Band bottom of a hexagonal array of quantum dots with plane group p6

A particle in the infinite continuum has H = −∇²/(4π²) + V. The cell is spanned by two unit vectors 120° apart. With centres in fractional coordinates, V = −30 in discs of radius 0.11 centred at (0.05, 2/3), (1/3, 23/60), (23/60, 0.05), (37/60, 0.95), (2/3, 37/60) and (0.95, 1/3); and V = 0 elsewhere. Bound its least energy E₀.

Bounds are rounded outwards (lower ones down, upper ones up), and each term in a sum's upper bound is rounded up. Percentage widths come from the printed numbers.

The discs fill f = 6×π×0.11²/(√3/2) ≈ 0.26336 of the cell. So ⟨V⟩ ≈ −7.901, its variance is σ² ≈ 174.6, and −30 ≤ E₀ ≤ −7.90. Wave vectors are listed in the reciprocal basis, so exp(2πi G·r) is periodic for integers G = (h, j), and |G|² = (4/3)[h² + hj + j²]. The ground state is periodic, and every wave but the constant has kinetic energy t = |G|² ≥ 4/3. Temple's bound fails, since 4/3 − 30 doesn't exceed ⟨V⟩. Capping all those t at 4/3 lowers H to 4/3 + V minus 4/3 times the projector on the constant. So E is a lower bound if 4/3 + V − E is positive, with harmonic mean at least 4/3. At E = −29.03 that mean is 1/(0.26336/(4/3 − 0.97) + 0.73664/(4/3 + 29.03)) ≈ 1.335.

The Fourier coefficients are V(G) = V f F S, where F = 2J₁(x)/x at x = 2π|G| × radius, and S is the mean of exp(−2πi G·r) over the centres. Let w sum |V(G)|² over a set of equivalent G, so that by Parseval the w total σ². Off the constant, H ≥ t − 30, so by the Schur complement any E below −86/3 with Σ w/(t − 30 − E) ≤ ⟨V⟩ − E is a lower bound. Try E = −30.25, with F and w calculated from unrounded values:

G | count | t | x | F | S | w | w/(t + 0.25) ≤
(1, 0) | 6 | 4/3 | 0.80 | 0.922 | −0.097 | 3.0213 | 1.909
(1, 1) | 6 | 4 | 1.38 | 0.779 | −0.443 | 44.680 | 10.513
(2, 0) | 6 | 16/3 | 1.60 | 0.714 | 0.138 | 3.624 | 0.650
(1, 2) | 6 | 28/3 | 2.11 | 0.537 | −0.310 | 10.354 | 1.081
(2, 1) | 6 | 28/3 | 2.11 | 0.537 | 0.487 | 25.674 | 2.680
(3, 0) | 6 | 12 | 2.39 | 0.436 | 0.725 | 37.369 | 3.051
(2, 2) | 6 | 16 | 2.76 | 0.305 | −0.386 | 5.183 | 0.319
(1, 3) | 6 | 52/3 | 2.88 | 0.266 | −0.341 | 3.083 | 0.176
(3, 1) | 6 | 52/3 | 2.88 | 0.266 | −0.009 | 0.00222 | 0.001

The remaining 41.61, or 24% of σ², has t ≥ 64/3 and adds at most 1.928. The total, 22.308, is under ⟨V⟩ − E ≥ 22.349, so E₀ ≥ −30.25, which is worse than −29.03, and even than min V.

In real space, cut out a disc of radius 0.148 around each dot, with a free (Neumann) wall, which can only lower the energy. These don't overlap, and H ≥ 0 between them. At E = −23.25 the radial solution J₀(qr) has q ≈ 16.324, no node, and u′/u ≈ −27.71 at r = 0.11. The outer solution, with decay rate 30.296 and no slope at the wall, has the lower value −27.76 there. Joined, they make a positive u with Hu ≥ Eu, so E₀ ≥ −23.25, which is better than −29.03.

Now keep all waves below t = Λ, and write [g] for a function's matrix in them. Schur's bound subtracts ([V²] − [V]²)/(Λ − 30 − E) from [V]. Capping the kinetic energy at Λ replaces [V] by [1/(Λ + V − E)]⁻¹ − Λ + E, since a positive g is at least [1/g]⁻¹. Either way, E is a lower bound if t plus that matrix has no eigenvalue below E.

waves | Λ | Ritz (upper) | Schur | capped | width/(⟨V⟩ − E₀) | time
1 | 4/3 | −7.90 | −35.09 | −29.03 | 143% | 3 ms
7 | 4 | −10.78 | −34.97 | −27.21 | 111% | 4 ms
19 | 28/3 | −17.32 | −32.75 | −24.96 | 52% | 5 ms
73 | 28 | −22.45 | −24.25 | −23.23 | 5.3% | 13 ms
199 | 76 | −22.59 | −22.89 | −22.82 | 1.6% | 52 ms
595 | 676/3 | −22.658 | −22.709 | −22.706 | 0.33% | 0.6 s

So −22.706 ≤ E₀ ≤ −22.658. The table's percentages take ⟨V⟩ − E₀ as 14.757. From 73 waves on, the width falls about as Λ^−1.3. The Ritz state has kinetic energy 5.4, and 93% of its weight in the discs, which fill 26%.

Second-order perturbation theory has Σw/t ≈ 2.2660 + 11.1700 + 0.6795 + 1.1094 + 2.7508 + 3.1141 + 0.3239 + 0.1779 + 0.0001, plus at most 1.951. Its energy, in [−31.45, −29.49], is provably too low.

At other strengths:

V scaled by | ⟨V⟩ | capped, one wave | E₀ from 199 waves
−1 | 7.90 | 0.33 | [1.450, 1.480]
0.25 | −1.98 | −6.57 | [−3.517, −3.491]
1 | −7.90 | −29.03 | [−22.82, −22.59]
4 | −31.60 | −119.03 | [−111.13, −110.15]